Bazley's projection for a perturbed oscillator on the line

(a) A particle on the line has H = −d²/dx² + V with V = V₀ + P, V₀ = 4x² and P = 2/(x² + 2) (ħ²/2m = 1). E₀ is its lowest energy. Bound E₀ from below using only matrix elements of 1/P.
(b) E₀ is its lowest energy among odd states. The rest is as in (a).

Bounds are rounded outwards (lower ones down, upper ones up). Gaps and percentages come from the rounded numbers as printed.

(a) The ground state has no node, so work among even states. By symmetry all formulas are written for x > 0.

With V₀ alone the levels are eₙ = 2(4n + 1), so E₀ ≥ 2. As P > 0, Cauchy–Schwarz gives P ≥ Σ|φᵢ⟩(M⁻¹)ᵢⱼ⟨φⱼ| over the first few eigenfunctions, with Mᵢⱼ = (φᵢ, φⱼ/P). This leaves all other levels unmoved. Here 1/P = x²/2 + 1. In units of ‖φ₀‖², integrals are averages over e^(−2x²), with ⟨xⁿ⁺²⟩/⟨xⁿ⟩ = (n + 1)/4.

Start with φ₀ = e^(−x²):
  M₀₀ = ⟨1 + x²/2⟩ = 1 + 1/8 = 9/8
The lowest level moves to 2 + 8/9 = 26/9, which is under e₁ = 10 and so bounds E₀.

Add φ₁ = (1 − 4x²)e^(−x²), of energy 10 and squared norm 2:
  M₀₁ = ⟨1 − 7x²/2 − 2x⁴⟩ = 1 − 7/8 − 3/8 = −1/4
  M₁₁ = ⟨1 − 15x²/2 + 12x⁴ + 8x⁶⟩ = 1 − 15/8 + 9/4 + 15/8 = 13/4
On this span the operator is diag(e) + M⁻¹diag(‖φ‖²) = [[334/115, 16/115], [8/115, 1222/115]]. Its characteristic equation 115E² − 1556E + 3548 = 0 has no root below 2.90309, which is under e₂ = 18 and so bounds E₀.

Add φ₂ = (1 − 8x² + 16x⁴/3)e^(−x²), of energy 18 and squared norm 8/3:
  M₀₂ = ⟨1 − 15x²/2 + 4x⁴/3 + 8x⁶/3⟩ = 1 − 15/8 + 1/4 + 5/8 = 0
  M₁₂ = ⟨1 − 23x²/2 + 94x⁴/3 − 8x⁶/3 − 32x⁸/3⟩ = 1 − 23/8 + 47/8 − 5/8 − 35/8 = −1
  M₂₂ = ⟨1 − 31x²/2 + 200x⁴/3 − 48x⁶ − 128x⁸/9 + 128x¹⁰/9⟩ = 1 − 31/8 + 25/2 − 45/4 − 35/6 + 105/8 = 17/3
On this span the operator is diag(e) + M⁻¹diag(‖φ‖²) = [[5366/1847, 272/1847, 64/1847], [136/1847, 19694/1847, 288/1847], [24/1847, 216/1847, 34166/1847]]. Its characteristic equation 1847E³ − 59226E² + 520724E − 1057912 = 0 has no root below 2.90383, which is under e₃ = 26 and so bounds E₀.

Upper bound. Take ψ = (2 + x²)φ with φ = e^(−4x²/3), where the prefactor cancels the denominator of P. Averaging over the normalized φ², ⟨xⁿ⁺²⟩/⟨xⁿ⟩ = 3(n + 1)/16, so ⟨x²⟩ = 3/16, ⟨x⁴⟩ = 27/256 and ⟨x⁶⟩ = 405/4096. Then
  norm = ⟨x⁴ + 4x² + 4⟩ = 27/256 + 3/4 + 4 = 1243/256
  kinetic = ⟨64x⁶/9 + 160x⁴/9 + 100x²/9⟩ = 45/64 + 15/8 + 25/12 = 895/192
  potential = ⟨4x⁶ + 16x⁴ + 18x² + 4⟩ = 405/1024 + 27/16 + 27/8 + 4 = 9685/1024
and E₀ ≤ (895/192 + 9685/1024)/(1243/256) = 43375/14916 < 2.90796.

So 2.90383 ≤ E₀ ≤ 2.90796, a gap of 0.46% of the shift that P causes (0.904). Numerically (uncertified) E₀ ≈ 2.903908. On the same scale the lower bounds 2.00000, 2.88888, 2.90309 and 2.90383 miss it by 100%, 1.7%, 0.090% and 0.0086%, and the upper by 0.45%.

(b) Writing ψ = xf(|x|) makes f a radial function in 3 dimensions, with ∇²f = f″ + 2f′/x and weight x². Below, x stands for |x|.

With V₀ alone the levels are eₙ = 2(4n + 3), so E₀ ≥ 6. Here 1/P = x²/2 + 1. In units of ‖φ₀‖², integrals are averages over e^(−2x²), with ⟨xⁿ⁺²⟩/⟨xⁿ⟩ = (n + 3)/4.

Start with φ₀ = e^(−x²):
  M₀₀ = ⟨1 + x²/2⟩ = 1 + 3/8 = 11/8
The lowest level moves to 6 + 8/11 = 74/11, which is under e₁ = 14 and so bounds E₀.

Add φ₁ = (1 − 4x²/3)e^(−x²), of energy 14 and squared norm 2/3:
  M₀₁ = ⟨1 − 5x²/6 − 2x⁴/3⟩ = 1 − 5/8 − 5/8 = −1/4
  M₁₁ = ⟨1 − 13x²/6 + 4x⁴/9 + 8x⁶/9⟩ = 1 − 13/8 + 5/12 + 35/24 = 5/4
On this span the operator is diag(e) + M⁻¹diag(‖φ‖²) = [[358/53, 16/159], [8/53, 2314/159]]. Its characteristic equation 159E² − 3388E + 15628 = 0 has no root below 6.7527, which is under e₂ = 22 and so bounds E₀.

Add φ₂ = (1 − 8x²/3 + 16x⁴/15)e^(−x²), of energy 22 and squared norm 8/15:
  M₀₂ = ⟨1 − 13x²/6 − 4x⁴/15 + 8x⁶/15⟩ = 1 − 13/8 − 1/4 + 7/8 = 0
  M₁₂ = ⟨1 − 7x²/2 + 118x⁴/45 + 8x⁶/9 − 32x⁸/45⟩ = 1 − 21/8 + 59/24 + 35/24 − 21/8 = −1/3
  M₂₂ = ⟨1 − 29x²/6 + 296x⁴/45 − 16x⁶/15 − 128x⁸/75 + 128x¹⁰/225⟩ = 1 − 29/8 + 37/6 − 7/4 − 63/10 + 231/40 = 19/15
On this span the operator is diag(e) + M⁻¹diag(‖φ‖²) = [[18926/2801, 304/2801, 64/2801], [456/2801, 40886/2801, 352/2801], [120/2801, 440/2801, 62894/2801]]. Its characteristic equation 2801E³ − 122706E² + 1619180E − 6201688 = 0 has no root below 6.75456, which is under e₃ = 30 and so bounds E₀.

Upper bound. Take f = (2 + x²)φ with φ = e^(−5x²/4), where the prefactor cancels the denominator of P. Averaging over the normalized φ², ⟨xⁿ⁺²⟩/⟨xⁿ⟩ = (n + 3)/5, so ⟨x²⟩ = 3/5, ⟨x⁴⟩ = 3/5 and ⟨x⁶⟩ = 21/25. Then
  norm = ⟨x⁴ + 4x² + 4⟩ = 3/5 + 12/5 + 4 = 7
  kinetic = ⟨25x⁶/4 + 15x⁴ + 9x²⟩ = 21/4 + 9 + 27/5 = 393/20
  potential = ⟨4x⁶ + 16x⁴ + 18x² + 4⟩ = 84/25 + 48/5 + 54/5 + 4 = 694/25
and E₀ ≤ (393/20 + 694/25)/7 = 4741/700 < 6.77286.

So 6.75456 ≤ E₀ ≤ 6.77286, a gap of 2.4% of the shift that P causes (0.755). Numerically (uncertified) E₀ ≈ 6.754797. On the same scale the lower bounds 6.00000, 6.72727, 6.75270 and 6.75456 miss it by 100%, 3.6%, 0.28% and 0.031%, and the upper by 2.4%.